Weighted clusters for the spin-1/2 ring-exchange model on a 1/3-depleted simple cubic lattice, J = (1, 1, 1), K = 1

Spins 1/2 sit on an infinite simple cubic lattice with 1/3 of its sites removed. Its 3D cell has four sites (A, B, C1, C2), and B(−1,0,0) is B shifted by (−1,0,0) cells. Each cell's seven bonds form three symmetry classes:
class 1, J₁ = 1: A–B, A–B(−1,0,0), A–B(0,−1,0), A–B(−1,−1,0) (making sheets)
class 2, J₂ = 1: C1–C2 (making dimers)
class 3, J₃ = 1: A–C1, A–C2(0,0,−1) (making three-site paths)
H = Σ J Sᵢ·Sⱼ + K Σ R counts each bond once, with K = 1 and ħ = 1. Each cell has a term R on the rings A–B(−1,0,0)–A(0,1,0)–B and A–B(0,−1,0)–A(1,0,0)–B. It is the cyclic permutation of the four spins plus its inverse. Bound the ground-state energy per site, e.

Bounds are rounded outwards (lower ones down, upper ones up). Gaps and percentages come from the printed numbers.

Let c₁, c₂, c₃ be the means of ⟨S·S⟩ over each class and r that of ⟨R⟩ over the rings. Then e = c₁ + 0.25 c₂ + 0.5 c₃ + 0.5 r. One bond has S·S = −3/4, 1/4 at total spin 0, 1, with levels −0.75, 0.25. R lies between −2 and 2. Term by term, e ≥ −(7/4) × 0.75 − (1/2) × 2 = −2.3125.

Any state bounds e from above. These repeat a unit along the given cell vectors, perhaps with commuting or disjoint gates on top, so that interval arithmetic can evaluate them on the infinite lattice.
optimized unit | repeated by | e ≤
eight unentangled spins | (1,1,0) (1,0,−1) (1,−1,0) | −0.4375 + 10⁻⁶
one 16-site cluster | (2,2,0) (1,−1,0) (0,1,1) | −0.6810
one 16-site cluster joined by two 4-site and one 2-site gate | (2,0,0) (1,0,−1) (0,2,0) | −0.7713

For Anderson's cluster bound, spread one cell's total couplings, 4 for c₁, 1 for c₂, 2 for c₃ and 2 for r, over the matching terms in a cluster, to make an operator W. Averaged over its symmetry copies, ⟨W⟩ = 4e in the ground state, so e ≥ λ/4 for its lowest eigenvalue λ. The weights can be tuned, and other terms added with weights that cancel over equivalent places, since neither changes that average. These are four of 19 clusters tried with tuned weights, each the best trade-off of bound and simplicity in its size range, except II, picked as a weaker contrast:
I, C1 with its two neighbours and nine further sites: C1, A, C2, C2(0,0,−1), B, B(−1,0,0), B(0,−1,0), B(−1,−1,0), A(1,0,0), A(−1,0,0), A(0,1,0), A(0,−1,0)
II, a decagon with two of its 18 neighbours: A, B, A(1,0,0), C1(1,0,0), C2(1,0,0), A(1,0,1), B(0,0,1), A(0,0,1), C2, C1, B(0,−1,0), B(0,−1,1)
III, C1 with its two neighbours and eleven further sites: C1, A, C2, A(0,0,1), C2(0,0,−1), C1(0,0,−1), B, B(−1,0,0), B(0,−1,0), B(−1,−1,0), A(1,0,0), A(−1,0,0), A(0,1,0), A(0,−1,0)
IV, C1 with its two neighbours and 13 further sites: C1, A, C2, A(0,0,1), B, B(−1,0,0), B(0,−1,0), B(−1,−1,0), A(1,0,0), A(−1,0,0), A(0,1,0), A(0,−1,0), A(1,1,0), A(1,−1,0), A(−1,1,0), A(−1,−1,0)

The table has certified lower bounds on e, with the number of free weights in brackets. The gap is from a row's best bound to the best trial state's energy, relative to 0.8963, that state's depth below the infinite-temperature energy 0.125.
cluster | sites | bonds by class | equal weights | tuned weights | added pair terms | added four-site terms | gap | seconds
I | 12 | 12+1+2 | −1.1782 | −1.0851 (2) | −1.0833 (4) | −1.0831 (46) | 35% | 1
II | 12 | 8+2+4 | −1.4838 | none free | none free | none free | 79% | 0.1
III | 14 | 12+2+3 | −1.1763 | −1.0808 (4) | −1.0804 (11) | not run | 34% | 2
IV | 16 | 16+1+2 | −1.1695 | −1.0804 (3) | −1.0763 (8) | not run | 34% | 24
On IV, tuned weights close 22% of the gap from −1.1695 and added pair terms 1.0%.

Number the sites of III from 1 to 14. Each row's terms share its weight evenly.
for | terms | equal weight | mean in a ground state of that W | tuned weight
c₁ | 2–7, 2–8, 2–9, 2–10 | 4/3 | 0.045 | 3.2
c₁ | 7–11, 7–13, 8–12, 8–13, 9–11, 9–14, 10–12, 10–14 | 8/3 | −0.388 | 0.8
c₂ | 1–3 | 0.5 | −0.248 | 0.9
c₂ | 5–6 | 0.5 | −0.658 | 0.1
c₃ | 1–2 | 2/3 | −0.417 | 1
c₃ | 2–5 | 2/3 | −0.221 | 0.8
c₃ | 3–4 | 2/3 | −0.682 | 0.2
r | 2–8–13–7, 2–9–11–7, 12–10–2–8, 14–10–2–9 | 2 | −1.199 | 2
Equal weights let c₁ be −0.388 on 7–11 but 0.045 on the equivalent 2–7. Tuning gives these two terms the weights 0.10 and 0.80, and both means become −0.151 in a mixture of the tuned W's lowest states. For total Sᶻ = 0, 1, 2, 3, 4, W's lowest levels are −4.3231, −4.3231, −4.2352, −4.0722, −3.6977, and no other sector goes below the least of them. With these rounded weights, interval Cholesky factorization proves W ≥ −4.3231, so e ≥ −1.0808.

The best lower bound is the table's entry for IV with added pair terms, whose certificate isn't printed. So −1.0763 ≤ e ≤ −0.7713, which is 0.3338 to 0.6388 below the unentangled state's −0.4375. Diagonalizing 16 sites with periods (2,0,0) (1,0,−1) (0,2,0) gives an uncertified −1.0153.
uncertified mean | optimum of cluster IV | best trial state | difference × coefficient in e
c₁ | −0.1558 | −0.0899 | 0.0659
c₂ | −0.6712 | −0.6510 | 0.0051
c₃ | −0.1859 | −0.1370 | 0.0245
r | −1.3193 | −0.9003 | 0.2095
The last column adds up to 0.3050, which is cluster IV's gap.

Retuning cluster I, without added terms, at other values of K gives these bounds, beside its uncertified means:
K | e ≥ | c₁ | c₂ | c₃ | r
0.25 | −0.6509 | −0.30 | −0.64 | −0.29 | −0.40
0.5 | −0.7523 | −0.19 | −0.70 | −0.19 | −1.15
0.75 | −0.9137 | −0.15 | −0.72 | −0.15 | −1.35
1.25 | −1.2594 | −0.15 | −0.73 | −0.10 | −1.40
1.5 | −1.4352 | −0.15 | −0.74 | −0.09 | −1.41
2 | −1.7896 | −0.15 | −0.74 | −0.07 | −1.42
Used as a trial state at another K, the original ground state has energy e + (0.5 r)(K − 1), which can't be below that row's bound. Since e ≤ −0.7713, K = 0.25 gives r ≤ (−0.6509 + 0.7713)/(−0.375) ≤ −0.321.